40 + 3 unequal charges on the sphere S⁴ with the Coulomb repulsion 1/r

43 classical particles lie on the unit sphere in ℝ⁵: 40 of kind A with charge q = 1 and 3 of kind B with charge q = 10. A pair at chord distance r has the energy qq′ times 1/r. Enclose the lowest total energy E₀.

Bounds are rounded outwards (lower ones down, upper ones up). Unless stated otherwise, gaps come from the printed bounds.

With t = x·y = 1 − r²/2, two unit charges have f(t) = 1/(2 − 2t)^(1/2). The zonal polynomials of S⁴ are P₁ = t, P₂ = (5t² − 1)/4, P₃ = (7t³ − 3t)/4, P₄ = (21t⁴ − 14t² + 1)/8, … By the addition theorem, Σ_ij z_i z_j P_k(t_ij) ≥ 0 for any weights z.

First take z = q. Then any h = Σ c_k P_k ≤ f with c₁, c₂, … ≥ 0 gives E₀ ≥ [4900c₀ − 340h(1)]/2, as Σq = 70 and Σq² = 340. That is the Delsarte–Yudin problem for M = 245/17 ≈ 14.412 equal particles. If their low multipoles vanished, a particle's partners would have Σ t^j = M⟨t^j⟩ − 1, with the uniform average ⟨t^j⟩, that is −1, 1.8824, −1, 0.2353, … The best h of degree m touches f at the nodes t of their Gauss or Radau rule, with weights w, and proves 170 Σ w f. The table uses the unrounded t and w.
m | t (w) | f(t) | lower bound
1 | −0.075 (13.41) | 0.6821 | 1555.2
2 | −1 (1.82), 0.071 (11.59) | 0.5000, 0.7337 | 1600.3
3 | −0.640 (3.98), 0.164 (9.43) | 0.5522, 0.7734 | 1613.5

A single h touches f at the same t for all pairs, whatever their charges. Instead give pairs of the kinds a and b their own h_ab = c_ab + Σ G_k[a, b] P_k ≤ f. If the matrices G_k are positive semidefinite, each multipole term T_k = ½ Σ_ij q_i q_j G_k[a_i, a_j] P_k(t_ij) is nonnegative, and E is a constant plus Σ_pairs qq′(f − h_ab) + Σ T_k. A certificate of degree 4, checked in interval arithmetic, is
h_AA = 0.77819 + 0.4954 P₁ + 0.3518 P₂ + 0.2243 P₃ + 0.0897 P₄
h_AB = 0.75431 + 0.3961 P₁ + 0.1851 P₂ + 0.0454 P₃ − 0.0124 P₄
h_BB = 0.72679 + 0.3168 P₁ + 0.0974 P₂ + 0.0092 P₃ + 0.0018 P₄
The G_k pass an exact positivity test, with determinants 4.8×10⁻⁵, 3.3×10⁻⁶, 2.4×10⁻⁶, 7.7×10⁻⁶. The constant is qq′c_ab for each pair, less ½q² Σ_k G_k[a, a] for each particle:
E₀ ≥ 780 × 0.77819 + 1200 × 0.75431 + 300 × 0.72679 − 20 × 1.1612 − 150 × 0.4252 = 1643.1932.

Semidefinite programs give the best certificates. The middle columns are the dual optimum's nearest shell with at least 0.05 partners, as t (partners), and are uncertified.
degree | A around A | A around B | B around B | lower bound | seconds
1 | 0.037 (39) | −0.1 (40) | −0.256 (2) | 1560.4 | 0.05
2 | 0.25 (32.29) | 0.018 (35.58) | −0.274 (2) | 1610.3 | 0.07
4 | 0.531 (16.46) | 0.106 (30.9) | −0.247 (1.73) | 1643.37 | 0.1
5 | 0.585 (12.97) | 0.149 (25.78) | −0.225 (2) | 1647.55 | 0.1
6 | 0.595 (12.15) | 0.153 (25.38) | −0.217 (2) | 1648.017 | 0.2
10 | 0.594 (12.23) | 0.157 (25) | −0.215 (2) | 1648.048 | 0.3
18 | 0.594 (12.23) | 0.157 (25) | −0.215 (2) | 1648.048 | 0.4

The best of 800 numerical descents has its nearest pairs in these ranges (up to four in a row).
pairs | t (partners) | energy of all such pairs
A around A | 0.72 to −0.25 (29.55), −0.32 to −0.86 (9.3), −0.97 (0.15) | 622.151
A around B | 0.21 to 0.13 (23.67), −0.24 to −0.32 (3), −0.38 (0.67), −0.46 to −0.6 (11.33) | 834.794
B around B | −0.22 (2) | 192.027
So 1648.048 ≤ E₀ ≤ 1648.972. Relative to the correlation energy (the 175.0 saved over random positions), the gap is 20% with a single h of degree 3, and with matrices 51% at degree 1, 22% at 2, 3.2% at 4, 0.81% at 5, 0.55% at 6, 0.53% at 10 and 0.53% at 18.

From unrounded values, the last gap comes from f − h on AA pairs (33%), T₆ (24%), T₅ (11%), T₇ (10%) and other terms, each no larger (22% in all). In the degree-18 certificate, the top eigenvectors of G₁, G₂, …, times the charges, weight a B 7.83, 4.89, 1.6, −1.04, −2.07, −0.88 times as much as an A, against the charge ratio 10.